SU(4) electrons at fillings 2/5, 2/3 and 7/3 of graphene's N = 2 Landau level, between two metal gates

Electrons with four degenerate flavours on the infinite plane are confined to graphene's N = 2 Landau level, with ν particles per flux quantum. Lengths are in magnetic lengths ℓ, and energies in e²/ℓ. Metal planes lie at distance 8 on both sides. The pair potential is v(r) = Σⱼ (−1)ʲ/√(r² + 256j²), summed over all integers j, with transform v̂(k) = 2π tanh(8k)/k. The level's form factor is F = 1 − (3/4)x + (1/16)x², with x = k². We bound ε, the least interaction energy per particle less the uniform mean field, over all flavour states, in this projected model.

Bounds are rounded outwards: lower ones and their terms down, and upper ones (the trial states' energies) up. Gaps and percentages come from the printed numbers.

The guiding centres Rⱼ have a structure factor s = ⟨|Σⱼ exp(ik·Rⱼ)|²⟩/N ≥ 0, averaged over angles and without the mean density's peak. Write x = k² and [f] = ∫s f exp(−x/2) dx. A particle has on average aₘ = 2ν − 2(−1)ᵐ + [Lₘ] ≥ 0 partners of relative angular momentum m, with Laguerre's Lₘ(x). Swapping a pair's flavours gives −(−1)ᵐ, so the SU(4) generators' structure factor, also nonnegative, has moments [Lₘ]′ = 15/2 − (5/4)aₘ for even m and −15/2 + (3/4)aₘ for odd m. Pairs of holes can't be negative in number either, so aₘ ≥ 20 − 40/ν for odd m and 12 − 24/ν for even m. With U = (1 − (3/4)x + (1/16)x²)² v̂/(4π), ε = ε₀ + [U]/2, where ε₀ = −½∫U exp(−x/2) dx = −0.31247, rounded down. Since s ≥ 0, any W ≤ U has [W] ≤ [U], and any Y ≥ 0 has [Y] ≥ 0. A certificate is a W whose moment the constraints bound from below. Interval arithmetic proves each inequality for all x > 0.

ν = 2/5.
W = 0.066775L₀ + 0.0433L₂ + 0.0375L₃ + 0.0188L₄ + 0.0022L₅ = 0.168575 − 0.2853x + 0.2906x²/2 − 0.1347x³/6 + 0.0298x⁴/24 − 0.0022x⁵/120 ≤ U
Y = 0.0001L₀ ≥ 0

x | 0.5 | 1 | 1.7 | 2.5 | 4 | 7.7 | 9.5 | 18
U | 0.2902 | 0.0488 | 0.0034 | 0.0742 | 0.2500 | 0.2061 | 0.0381 | 7.078
W | 0.0595 | 0.0073 | 0.0033 | 0.0594 | 0.2145 | 0.2060 | 0.0183 | 6.885
Y | 0.0001 | 0.0001 | 0.0001 | 0.0001 | 0.0001 | 0.0001 | 0.0001 | 0.0001

So [W] − [Y]′ = 0.1776 − 0.33715ν + 0.0669a₀ + 0.0433a₂ + 0.0375a₃ + 0.0188a₄ + 0.0022a₅, and ε ≥ −0.3125 + 0.0213 = −0.2912.

ν = 2/3. No short certificate was found that gains much.

ν = 7/3. No short certificate was found that gains much.

Upper bounds come from Hartree–Fock states with full flavours and one partly filled. Uniform occupation f of a flavour gives its particles fε₀.

State | ν = 2/5 | ν = 2/3 | ν = 7/3
uniform occupation | −0.124 | −0.2083 | −0.2827
stripes | −0.241 (period 5.6) | −0.2703 (period 5.5) | −0.3004 (period 5.5)
triangular Wigner crystal | −0.222 | −0.2676 (of holes) | −0.2996
triangular crystal of 2-particle bubbles | −0.249 | −0.2782 (of holes) | −0.3026
triangular crystal of 3-particle bubbles | −0.239 | −0.2652 (of holes) | −0.2989
triangular crystal of 4-particle bubbles | −0.216 | −0.2471 (of holes) | −0.2937

Optimized lower bounds follow, first from the pair constraints up to a given m, and last with one group of them left out.

Constraints | ν = 2/5 | ν = 2/3 | ν = 7/3 | Time
s ≥ 0 alone | −0.313 | −0.3125 | −0.3125 | –
m ≤ 1 | −0.313 | −0.3125 | −0.3125 | 0.04 s
m ≤ 3 | −0.307 | −0.3125 | −0.3125 | 0.06 s
m ≤ 5 | −0.291 | −0.3125 | −0.3125 | 0.09 s
m ≤ 7 | −0.291 | −0.3124 | −0.3125 | 0.1 s
m ≤ 11 | −0.291 | −0.3124 | −0.3125 | 0.1 s
m ≤ 15 | −0.291 | −0.3124 | −0.3125 | 0.2 s
m ≤ 19 | −0.291 | −0.3124 | −0.3125 | 0.3 s
m ≤ 19 without aₘ ≥ 0 | −0.313 | −0.3125 | −0.3125 | –
m ≤ 19 without the flavour channel | −0.291 | −0.3124 | −0.3125 | –
m ≤ 19 without hole pairs | – | – | −0.3125 | –

With gaps relative to the best trial energy:
At ν = 2/5, −0.291 ≤ ε ≤ −0.249 (17%); at maximal polarization, the pair constraints of the one partly filled flavour give ε ≥ −0.289.
At ν = 2/3, −0.3124 ≤ ε ≤ −0.2782 (12%); at maximal polarization, the pair constraints of the one partly filled flavour give ε ≥ −0.2951.
At ν = 7/3, −0.3125 ≤ ε ≤ −0.3026 (3.3%); at maximal polarization, the pair constraints of the one partly filled flavour give ε ≥ −0.3075.

The first amplitudes at the relaxations' optima are uncertified, and 0 means under 0.0005. They're left out for ν = 2/3 and ν = 7/3.

m | 0 | 1 | 2 | 3 | 4 | 5 | 6 | 7
pseudopotential Vₘ | 0.461 | 0.316 | 0.311 | 0.264 | 0.210 | 0.163 | 0.137 | 0.119
ν = 2/5: aₘ with pair constraints | 0 | 1.14 | 0 | 0 | 0 | 0 | 4.00 | 2.72
in the best trial state | 0 | 1.14 | 0 | 0.86 | 0 | 1.68 | 0 | 2.06